Four protons and five neutrons in the 0d5/2 shell with a delta force: bounds on the lowest I = 7/2, T = 1/2 level

Four protons and five neutrons occupy one j = 5/2 orbit, a finite basis of 12 states, as in the simplest model of ²⁵Mg on a ¹⁶O core. In MeV,
H = −2 n₀ − 0.54 n₁ − 0.46 n₂ − 0.3 n₃ − 0.19 n₄ − 0.48 n₅,
where n_J counts the pairs of angular momentum J = 0, …, 5 (isospin 1 for even J, 0 for odd). The pair energies are those of an attractive contact force whose spin-triplet strength is 0.5 times its singlet strength, scaled and rounded. Bound E, the lowest of the two levels with total spin I = 7/2 and isospin T = 1/2.

Bounds are rounded outwards (lower ones down, upper ones up), and the certificate's collected terms down. Gaps and percentages come from the printed numbers.

⟨H⟩ depends only on the mean n_J ≥ 0, so minimizing it under any conditions that every state obeys bounds E from below. There are 9·8/2 = 36 pairs, so E ≥ 36·(−2) = −72. Written as a sum over pairs, T² fixes Y = n₀ + n₂ + n₄ at T(T + 1)/2 + 3·9·7/8 = 24. Likewise I² fixes X = 2 n₁ + 6 n₂ + 12 n₃ + 20 n₄ + 30 n₅ at I(I + 1) + 9·7·j(j + 1) = 63/4 + 2205/4 = 567. These sum rules give −35.027, at n₀ = 273/20, n₄ = 207/20 and n₅ = 12.

The square of the rank-k multipole operator (k = 2, …, 5) can't be negative. Recoupled into pairs, it is G_k = 9 + 2 Σ R_k(J) n_J ≥ 0, with R_k(J) = −6(−1)^J{5/2 5/2 J; 5/2 5/2 k} (a 6j symbol). The isovector one (k ≥ 1) is G′_k = 27 + 2 (Σ_(J even) − 3 Σ_(J odd)) R_k(J) n_J ≥ 0. The three holes form pairs too. In a channel of w = 2J + 1 (singlet) or 3(2J + 1) (triplet) states, reordering the operators counts h_J = n_J + w(1 − 2·9/12) ≥ 0 of them, so n₀ ≥ 3/2, n₁ ≥ 3/2, n₂ ≥ 15/2, n₃ ≥ 7/2, n₄ ≥ 27/2 and n₅ ≥ 11/2. The SO(5) quasi-spin Casimir gives n₀ = [(9 − v)(9 − v)/4 + t(t + 1) − 3/4]/6 at seniority v and reduced isospin t. State counting allows (v, t) = (3, 1/2), so n₀ = 3/2.

Of these 16 inequalities the minimum violates ten. Each step imposes the violated one that raises the bound most. Only the closest runners-up are named.
1. Imposing n₀ ≤ 3/2 gives E ≥ −17.722, at n₀ = 3/2, n₂ = 243/14, n₄ = 36/7 and n₅ = 12. In its place, G₅ (which was −19) would give −23.875, G₃ (which was −25) would give −25.134 and G′₁ (which was −49) would give −25.600.
2. Imposing n₄ ≥ 27/2 gives E ≥ −15.716, at n₀ = 3/2, n₁ = 117/28, n₂ = 9, n₄ = 27/2 and n₅ = 219/28. In its place, G₄ (which was −6.5) would give −15.723, n₃ ≥ 7/2 would give −15.877 and G′₁ (which was −49) would give −15.893.
3. Imposing n₃ ≥ 7/2 gives E ≥ −14.951, at n₀ = 3/2, n₁ = 27/14, n₂ = 9, n₃ = 7/2, n₄ = 27/2 and n₅ = 46/7. In its place, G′₂ (which was −15) would give −15.152.
Now all 16 hold. For a certificate, subtract the conditions with rounded multipliers, collect terms, and give all 36 pairs the lowest coefficient:
H ≥ H − 1.5271 (3/2 − n₀) − 0.24 h₄ − 0.21857 h₃ − 0.071429 (Y − 24) − 0.0021429 (X − 567)
≥ 4.64366 − 0.54433 n₀ − 0.54429 n₁ − 0.54429 n₂ − 0.54429 n₃ − 0.54429 n₄ − 0.54429 n₅
≥ 4.64366 − 36·0.54433 ≥ −14.953. The unrounded certificate, which isn't printed, proves the stronger −14.951.
Leaving out one group at a time, the linear program falls to −17.242 without seniority and to −15.344 without the hole pairs, and can spare the G′_k, the even-rank G_k or the odd-rank G_k.

Trial states in this sector bound E from above. One of greatest G₂, with n_J ≈ 1.50, 2.00, 8.78, 3.55, 13.72, 6.44, gives E ≤ −14.886. The best I = 7/2, T = 1/2 vector in 6 determinants (9 ms), with n_J ≈ 1.50, 1.88, 8.91, 3.65, 13.59, 6.47, gives E ≤ −14.897. The best vector's excess of 0.056 MeV over −14.953 comes from the certificate's terms (multiplier times value in the unrounded state), led by 0.21857·0.147 for h₃ (57%) and 0.24·0.0882 for h₄ (38%). The other 5% is rounding and smaller terms.

For O of the form a†a†a† (T1) or a†a†a (T2), the three-body terms of O†O + OO† ≥ 0 cancel, which leaves 25 matrix conditions on the n_J, of size ≤ 6. Step 3 satisfies them all, so they gain nothing.
conditions | E ≥ | gap | time
sum rules | −35.027 | 1112% | <1 ms
linear program | −14.951 | 3.0% | 1 ms
+ T1 | −14.951 | 3.0% | 10 ms
+ T2 | −14.951 | 3.0% | 30 ms
Gaps to the upper bound are shares of the 1.81 MeV spread of the pair energies. So −14.951 ≤ E ≤ −14.897 MeV, with the lower bound from the unrounded certificate.

Adding ⟨H⟩ ≤ −14.89 and extremizing each n_J encloses its mean in the true lowest state.
J | linear program
0 | 1.50 to 1.50
1 | 1.75 to 2.06
2 | 8.74 to 9.00
3 | 3.50 to 3.78
4 | 13.50 to 13.76
5 | 6.44 to 6.58